Is there a gap in a qutrit chain with the moves 102 ↔ 111 and 122 ↔ 212?

Each site of an infinite chain has the states |0⟩, |1⟩, |2⟩, and H = Σhᵢ, where hᵢ acts on 3 consecutive sites as P₁ + P₂ + P₃, with orthogonal projectors on
P₁: |102⟩ − 2|111⟩
P₂: 2|122⟩ − |212⟩
P₃: the span of |101⟩, |110⟩, |121⟩
Bound Δ, the infimum of the positive spectrum over all finite defects and domain walls between zero-energy states.

All bounds are rounded outwards (lower ones down, upper ones up). The percentage width comes from the printed bounds.

The moves conserve the count N(1) + 2N(2). Up to period 3, the repeating patterns on which no term acts are 0, 2, 02, 001, 002, 012 and 022.

Upper bounds. H maps a finite defect in such patterns only to other shapes and positions of it, and any positive level among these is at least Δ (z is the Bloch phase per step, tried at ±1). A search of hundreds of defects for low levels gave these examples:
- …222 1 222… only hops, in steps of 1. On it 5H = 5 − 2z − 2z⁻¹. At z = 1 this is 1/5.
- …000 102 000… and …000 111 000… form a closed class, which stays in place. On it 5H = [[1,−2], [−2,9]]. Here the lowest level is (5 − 2√5)/5 ≤ 0.1056.
- …000 10222 000…, …000 11122 000… and …000 11212 000… form a closed class, which stays in place. On it 5H = [[1,−2,0], [−2,8,−2], [0,−2,6]]. Here the lowest level is (5 − √21)/5 ≤ 0.0834849.

On 4 sites, h₁+h₂ splits the strings on which it acts into connected classes:
0101 (and 11 more with this spectrum): 1
0102 0111 (and 4 more with this spectrum): [[1,−2], [−2,4]]/5, eigenvalues 0, 1
1020 1110: [[1,−2], [−2,9]]/5, characteristic polynomial 5x² − 10x + 1, eigenvalues (5 − 2√5)/5, (5 + 2√5)/5
1021 1102 1111: [[1,0,−2], [0,6,−2], [−2,−2,8]]/5, characteristic polynomial (x − 1)(25x² − 50x + 4), eigenvalues (5 − √21)/5, 1, (5 + √21)/5
1101: 2
1122 1212 (and 1 more with this spectrum): [[4,−2], [−2,6]]/5, characteristic polynomial 5x² − 10x + 4, eigenvalues (5 − √5)/5, (5 + √5)/5
1222 2122 2212: [[4,−2,0], [−2,5,−2], [0,−2,1]]/5, eigenvalues 0, 3/5, 7/5

On 5 sites, h₁+h₂+h₃ has these lowest classes:
01020 01110 (and 3 more with this spectrum): [[1,−2], [−2,9]]/5, characteristic polynomial 5x² − 10x + 1, eigenvalues (5 − 2√5)/5, (5 + 2√5)/5
01021 01102 01111 (and 2 more with this spectrum): [[1,0,−2], [0,6,−2], [−2,−2,8]]/5, characteristic polynomial (x − 1)(25x² − 50x + 4), eigenvalues (5 − √21)/5, 1, (5 + √21)/5
10122 10212 11022 11112: [[9,−2,0,0], [−2,2,0,−2], [0,0,6,−2], [0,−2,−2,8]]/5, characteristic polynomial (x − 1)(x − 2)(25x² − 50x + 8), eigenvalues (5 − √17)/5, 1, (5 + √17)/5, 2
10201 11101: [[1,−2], [−2,14]]/5, characteristic polynomial 5x² − 15x + 2, eigenvalues (15 − √185)/10, (15 + √185)/10
10202 10211 11021 11102 11111: [[1,0,0,−2,0], [0,1,0,0,−2], [0,0,6,0,−2], [−2,0,0,10,−2], [0,−2,−2,−2,12]]/5, characteristic polynomial 625x⁵ − 3750x⁴ + 7325x³ − 5140x² + 924x − 48, eigenvalues 0.100, 0.134, 1.08, 1.90, …
10210 11020 11110: [[1,0,−2], [0,6,−2], [−2,−2,13]]/5, characteristic polynomial 25x³ − 100x² + 89x − 10, eigenvalues 0.131, 1.10, 2.76
12221 21221 22121: [[4,−2,0], [−2,5,−2], [0,−2,6]]/5, eigenvalues 2/5, 1, 8/5

Lower bounds. Let εₘ be the least nonzero level of m consecutive terms with open ends. Terms more than 2 apart commute, so their products are ≥ 0, and ‖h‖ ≤ 1. Squaring the block and adding its translates, as Knabe did, then gives Δ ≥ (mεₘ − 2²)/(m − 2), which no length below makes positive. More flexibly, a semidefinite program makes Σᵢⱼhᵢhⱼ/(m − |i − j|) − γΣhᵢ/m + Y⊗1 − 1⊗Y ≥ 0 on the block, where Y acts on the excited states of m − 1 terms, within each class of strings that they connect. Over all translates Y cancels and only distant products are missing, so H² ≥ γH and Δ ≥ γ.
m | largest matrix | εₘ ≥ | in the class of | unknowns in Y | γ | seconds
3 | 5 | 0.0834 | 01021 | 36 | fails (≈ −0.32) | 0.08
4 | 9 | 0.0834 | 001021 | 176 | 0.0645 | 1
5 | 16 | 0.0834 | 0001021 | 740 | 0.0834848 | 4
6 | 31 | 0.0834 | 00001021 | – | not run | 0.5

What mattered at m = 5. Each version of that inequality is limited by a worst block state (uncertified), whose products at distance 0, 1, … add up to about the best γ, in units of its energy. With Y = 0 it has 14, 18, 32, 18, 18% of its energy on successive terms (averaged over degenerate states), whereas Y forces equal shares.
version | % of its energy in the leading parts of h | products by distance | γ
Y = 0 | P₁: 50, P₃: 50 | 1.000, ≈0, −1.491, ≈0, ≈0 | none
no products beyond distance 2 | P₁: 57, P₃: 40, P₂: 3 | 1.0000, −0.6922, −0.2260 | 0.0818
full | P₂: 50, P₁: 38, P₃: 12 | 1.0000, −0.2182, −0.6983, ≈0, ≈0 | 0.0834848

So 0.0834848 ≤ Δ ≤ 0.0834849, a width of under 0.001% of the upper bound.